Weighted clusters for the transverse-field Ising ferromagnet on the pendant-spin dice lattice, J = (−1, −1, −1), h = 3

Spins 1/2 with Pauli matrices X, Y, Z sit on the infinite dice lattice with one extra site hanging from every site. Its 2D cell has six sites (A, B1, B2, C1, C2, D), and B1(1,0) is B1 shifted by (1,0) cells. Each cell's nine bonds form three symmetry classes:
class 1, J₁ = −1: A–B1, A–B1(1,0), A–B1(0,1), A–B2, A–B2(−1,0), A–B2(0,−1) (making a connected net)
class 2, J₂ = −1: B1–C2, B2–C1 (to the pendant sites, making dimers)
class 3, J₃ = −1: A–D (to the pendant sites, making dimers)
H = Σ J ZᵢZⱼ − h Σ Xᵢ counts each bond once, with h = 3. Bound the ground-state energy per site, e.

Bounds are rounded outwards (lower ones down, upper ones up), and a tiny safety margin can shift even round values. Unless stated otherwise, gaps and percentages come from the printed numbers.

Let z₁, z₂, z₃ be the means of ⟨ZZ⟩ over each class and x(A), x(B), x(C), x(D) those of ⟨X⟩ over each letter's sites. Then e = −z₁ − (1/3)z₂ − (1/6)z₃ − 0.5 x(A) − x(B) − x(C) − 0.5 x(D). A site's X term anticommutes with its half of its bonds, of norm 3.5 at an A site, 2 at a B site, 0.5 at a C site and 0.5 at a D site. Their squares add, so e ≥ −(1/6)√(3² + 3.5²) − (1/3)√(3² + 2²) − (1/3)√(3² + 0.5²) − (1/6)√(3² + 0.5²) ≥ −3.4909.

Any state bounds e from above. These repeat a unit along the given cell vectors, perhaps with commuting or disjoint gates on top, so that interval arithmetic can evaluate them on the infinite lattice.
optimized unit | repeated by | e ≤
six unentangled spins | (1,0) (0,1) | −3.1209
six spins with 9 commuting gates exp(−iθSᶻSᶻ), one a bond, in local axes | (1,0) (0,1) | −3.1532
one 16-site and one 2-site cluster | (1,1) (1,−2) | −3.1469
one 16-site and one 8-site cluster joined by three 4-site gates | (2,0) (0,2) | −3.1541

For Anderson's cluster bound, spread one cell's total couplings, −6 for z₁, −2 for z₂, −1 for z₃, −3 for x(A), −6 for x(B), −6 for x(C) and −3 for x(D), over the matching terms in a cluster, to make an operator W. Averaged over its symmetry copies, ⟨W⟩ = 6e in the ground state, so e ≥ λ/6 for its lowest eigenvalue λ. The weights can be tuned, and other terms added with weights that cancel over equivalent places, since neither changes that average. These are five of 25 clusters tried with tuned weights, each the best trade-off of bound and simplicity in its size range, except IV, picked as a weaker contrast:
I, a class-1 bond with four of its nine neighbours: A, B1, C2, D, A(−1,0), A(0,−1)
II, B1 with its four neighbours and three further sites: B1, A, C2, A(−1,0), A(0,−1), B2(−1,0), B2(0,−1), D
III, A with its seven neighbours and three further sites: A, B1, B2(−1,0), B2(0,−1), B2, B1(1,0), B1(0,1), D, C2, A(−1,0), A(0,−1)
IV, B1 with its four neighbours and six further sites: B1, C2, A, A(−1,0), A(0,−1), B2(−1,0), B2(0,−1), B2(−1,−1), D, D(−1,0), D(0,−1)
V, A with its seven neighbours and five further sites: A, B1, B2(−1,0), B2(0,−1), B2, B1(1,0), B1(0,1), D, C2, A(1,−1), A(−1,1), A(−1,0), A(0,−1)

The table has certified lower bounds on e, with the number of free weights in brackets. The gap is from a row's best bound to the best trial state's energy, relative to that energy's magnitude, 3.1541.
cluster | sites | bonds by class | equal weights | tuned weights | added pair terms | added three-site terms | gap | seconds
I | 6 | 3+1+1 | −3.2302 | −3.2291 (2) | −3.2251 (10) | −3.2251 (33) | 2.3% | 0.2
II | 8 | 7+1+1 | −3.2376 | −3.2084 (5) | −3.2038 (20) | −3.2038 (89) | 1.6% | 2
III | 11 | 10+1+1 | −3.2527 | −3.1905 (9) | −3.1819 (58) | not run | 0.88% | 12
IV | 11 | 9+1+3 | −3.2241 | −3.2004 (2) | −3.1988 (7) | −3.1987 (35) | 1.4% | 3
V | 13 | 14+1+1 | −3.2379 | −3.1853 (12) | not run | not run | 0.99% | 16
On III, tuned weights close 63% of the gap from −3.2527 and added pair terms 8.7%.

Number the sites of III from 1 to 11. Each row's terms share its weight evenly.
for | terms | equal weight | mean in a ground state of that W | tuned weight
z₁ | 1–2 | −0.6 | 0.544 | −1.7
z₁ | 1–3, 1–4 | −1.2 | 0.476 | −1
z₁ | 1–5 | −0.6 | 0.382 | −0.5
z₁ | 1–6, 1–7 | −1.2 | 0.382 | −0.9
z₁ | 2–10, 2–11 | −1.2 | 0.447 | −1.8
z₁ | 3–10, 4–11 | −1.2 | 0.420 | −0.1
z₂ | 2–9 | −2 | 0.286 | −2
z₃ | 1–8 | −1 | 0.274 | −1
x(A) | 1 | −1 | 0.612 | −2.4
x(A) | 10, 11 | −2 | 0.838 | −0.6
x(B) | 2 | −1 | 0.717 | −4.1
x(B) | 3, 4 | −2 | 0.828 | −0.9
x(B) | 5 | −1 | 0.918 | −0.3
x(B) | 6, 7 | −2 | 0.918 | −0.7
x(C) | 9 | −6 | 0.958 | −6
x(D) | 8 | −3 | 0.961 | −3
Equal weights let x(B) be 0.717 on site 2 but 0.918 on the equivalent site 5. Tuning gives these two terms the weights −4.1 and −0.30, and both means become 0.843 in a mixture of the tuned W's lowest states. With these rounded weights, interval Cholesky factorization proves W ≥ −19.1451, so e ≥ −3.1909. The table's −3.1905 comes from a separate certificate, with the weights tuned to seven decimals.

That optimum still tells apart operators that the lattice makes equivalent. Added terms equalize the sets (a) and (b) in turn, each the best of up to four tried, using six of the 49 further free weights.
set | added terms | mean just before its turn | weight
(a) | Z₁Z₁₀, Z₁Z₁₁ | 0.430 | −0.26
(a) | Z₁₀Z₁₁ | 0.527 | 0.26
(b) | Y₁Y₂ | −0.141 | −0.67
(b) | Y₁Y₃, Y₁Y₄ | −0.103 | 0.18
(b) | Y₁Y₅ | −0.103 | 0.25
(b) | Y₁Y₆, Y₁Y₇ | −0.103 | 0.49
(b) | Y₂Y₁₀, Y₂Y₁₁ | −0.140 | −0.52
(b) | Y₃Y₁₀, Y₄Y₁₁ | −0.097 | 0.27
The 16 earlier weights are now −2.53, −0.77, −0.15, −0.29, −2.69, 0.43, −2, −1, −2.44, −0.56, −5.73, −0.12, −0.05, −0.1, −6, −3. With this rounding, W ≥ −19.0994, so e ≥ −3.1833, a gain of 0.0076. With unrounded weights, the two steps bring 35% and 65% of the gain. The table's −3.1819 comes from a separate certificate, with all 58 free weights tuned to seven decimals.

The best lower bound is the table's entry for III with added pair terms, whose certificate isn't printed. So −3.1819 ≤ e ≤ −3.1541, which is 0.0332 to 0.0610 below the unentangled state's −3.1209. Quantum Monte Carlo on 864 sites at temperature 1/10 gives an uncertified −3.1585 ± 0.0008, 84% of the way from the lower bound to the upper.
uncertified mean | optimum of cluster III | best trial state | difference × coefficient in e
z₁ | 0.4035 | 0.4561 | −0.0526
z₂ | 0.2002 | 0.2041 | −0.0013
z₃ | 0.2214 | 0.2308 | −0.0016
x(A) | 0.7390 | 0.6658 | 0.0366
x(B) | 0.8421 | 0.7989 | 0.0432
x(C) | 0.9770 | 0.9755 | 0.0015
x(D) | 0.9721 | 0.9686 | 0.0018
The last column adds up to 0.0276, which differs from cluster III's gap of 0.0278 owing to rounding.

Retuning cluster III, without added terms, at other values of h gives these bounds, beside some of its uncertified means:
h | e ≥ | x(A) | x(B) | x(C) | x(D)
0 | −1.5001 | 0.00 | 0.00 | 0.00 | 0.00
1 | −1.7665 | 0.16 | 0.28 | 0.72 | 0.71
2 | −2.3759 | 0.41 | 0.58 | 0.92 | 0.91
4 | −4.1219 | 0.90 | 0.94 | 0.99 | 0.99
5 | −5.0905 | 0.95 | 0.97 | 0.99 | 0.99
7 | −7.0604 | 0.98 | 0.99 | 1.00 | 1.00
Used as a trial state at another h, the original ground state has energy e + (−(1/6)x(A) − (1/3)x(B) − (1/3)x(C) − (1/6)x(D))(h − 3), which can't be below that row's bound. Since e ≤ −3.1541, h = 4 gives (1/6)x(A) + (1/3)x(B) + (1/3)x(C) + (1/6)x(D) ≤ (−4.1219 + 3.1541)/(−1) ≤ 0.968 and h = 2 gives (1/6)x(A) + (1/3)x(B) + (1/3)x(C) + (1/6)x(D) ≥ (−2.3759 + 3.1541)/1 ≥ 0.778.